Lowest energy at 8 flux quanta per cell in a rectangular lattice with plane group pg

A spinless charge in the infinite plane has H = (−i∇ − A)² + V, with

V = 0.2 C₁ + 0.2 C₂ + 0.1 C₃
C₁ = cos x
C₂ = sin x cos y
C₃ = cos x sin 2y

The coordinates are the phases bᵢ·r of the cell's reciprocal basis, so ∇² = ∂x² + 0.75∂y², with energies in units of ħ²b₁²/2m. Reciprocal vectors G = (h, j) have integer entries, and |G|² = h² + 0.75j². Lengths are in units of 1/b₁. The field B = curl A is uniform, and B times the cell's area is 2π × 8. Bound the bottom E₀ of the spectrum.

Bounds are rounded outwards (lower ones down, upper ones up) unless marked ≈, and the factors exp(−X/2) and √(1 − exp(−X)) below are rounded up. Percentages come from the printed numbers.

The cell's area is 4π²/√0.75, so B ≈ 1.1026578, and without V the Landau levels are (2n + 1)B. Term by term V ≥ −(0.2×1 + 0.2×1 + 0.1×1) = −0.5, and subdividing the cell proves V ≥ v = −0.337. Hence E₀ ≥ B + v ≥ 0.765. By the diamagnetic inequality, E₀ is also at least its value with no field, which plane waves put above −0.026. To mix the two, let K = (−i∇ − A)² ≥ B and write H = 0.9K + (0.1K + V). The bracket is at least the bottom of −0.1∇² + V, which plane waves put above −0.143. So E₀ ≥ 0.9B − 0.143 ≥ 0.849, better than either.

Let P project on the lowest Landau level. It turns a wave exp(iG·r) into exp(−X/2) times a unitary, with X = |G|²/2B. These are the waves of V and V²:

wave | G² | sum of coefficients' sizes ≤ | X | exp(−X/2) ≤
C₁ | 1 | 1 | 0.4534 | 0.798
C₂ | 1.75 | 1 | 0.7935 | 0.673
C₃ | 4 | 1 | 1.814 | 0.404
C₄ = cos 2y | 3 | 1 | 1.36 | 0.507
C₅ = sin 2y | 3 | 1 | 1.36 | 0.507
C₆ = cos 2x | 4 | 1 | 1.814 | 0.404
C₇ = sin 2x sin y | 4.75 | 1 | 2.154 | 0.341
C₈ = sin 2x cos y | 4.75 | 1 | 2.154 | 0.341
C₉ = cos 2x cos 2y | 7 | 1 | 3.17 | 0.205
C₁₀ = cos 2x sin 2y | 7 | 1 | 3.17 | 0.205
C₁₁ = sin 2x sin 3y | 10.75 | 1 | 4.87 | 0.088
C₁₂ = cos 4y | 12 | 1 | 5.44 | 0.066
C₁₃ = cos 2x cos 4y | 16 | 1 | 7.26 | 0.027

So ‖PVP‖ ≤ 0.2×0.798 + 0.2×0.673 + 0.1×0.404 = 0.3346. Each wave leaks out of the level with amplitude √(1 − exp(−X)), so the squared coupling to higher levels is at most (0.2×0.604 + 0.2×0.741 + 0.1×0.915)² ≤ 0.1300. It's also at most ‖PV²P‖, and
V² = 0.0325 + 0.01 C₄ + 0.02 C₅ + 0.0125 C₆ + 0.01 C₇ + 0.04 C₈ − 0.01 C₉ + 0.02 C₁₀ + 0.01 C₁₁ − 0.0025 C₁₂ − 0.0025 C₁₃
makes that at most 0.0325 + 0.01×0.507 + 0.02×0.507 + 0.0125×0.404 + 0.01×0.341 + 0.04×0.341 + 0.01×0.205 + 0.02×0.205 + 0.01×0.088 + 0.0025×0.066 + 0.0025×0.027 ≤ 0.0771. The two blocks of H are at least B − 0.3346 ≥ 0.7680 and 3B + v ≥ 2.9709. The 2×2 matrix with that diagonal and squared coupling 0.0771 gives E₀ ≥ 0.733, which is no improvement. From above, the level's Gaussian state damps each wave by exp(−X). Centred at (5/6, 7/6)π, where C₁ ≈ −0.866, C₂ ≈ −0.433 and C₃ ≈ −0.750, it gives E₀ ≤ 0.942.

The unitaries for (1, 0) and (0, 1) commute up to exp(±2πi × 1/8), so they reduce to 8×8 clock and shift matrices, times phases exp(iθ₁) and exp(iθ₂). Now let P keep N levels. At each θ, Ritz's method gives an upper bound. Any E < (2N + 1)B + v is a lower one if no eigenvalue falls below it on subtracting [PV²P − (PVP)²]/[(2N + 1)B + v − E] (Schur). The best state's energy is stationary in θ, so a grid of half-spacing δ misses it by at most ½Σ|V(G)|(|h| + |j|)²δ² ≈ 0.950δ², an allowance that the lower bounds include.

N | (2N + 1)B + v | E₀ ≥ | E₀ ≤ | width/(B − E₀) | allowance for θ | time
1 | 2.97 | 0.9101 | 0.9149 | 2.5% | 5.0×10⁻⁵ | 0.4 s
2 | 5.18 | 0.9119 | 0.9135 | 0.84% | 5.0×10⁻⁵ | 0.4 s
4 | 9.59 | 0.912096 | 0.912170 | 0.039% | 5.0×10⁻⁵ | 0.7 s
8 | 18.41 | 0.912099 | 0.912151 | 0.027% | 5.0×10⁻⁵ | 2.1 s

So 0.912099 ≤ E₀ ≤ 0.912151, and the lattice lowers the energy by between 0.190506 and 0.190559. The lowest level's upper bound alone finds 99% of the proved 0.190506. At other fields:

flux quanta | B | E₀ | B − E₀
0 | 0 | [−0.026, −0.025] | [0.025, 0.026]
4 | 0.5513 | [0.402, 0.403] | [0.148, 0.150]
8 | 1.1026578 | [0.912099, 0.912151] | [0.190506, 0.190559]
16 | 2.2053 | [1.970, 1.972] | [0.233, 0.236]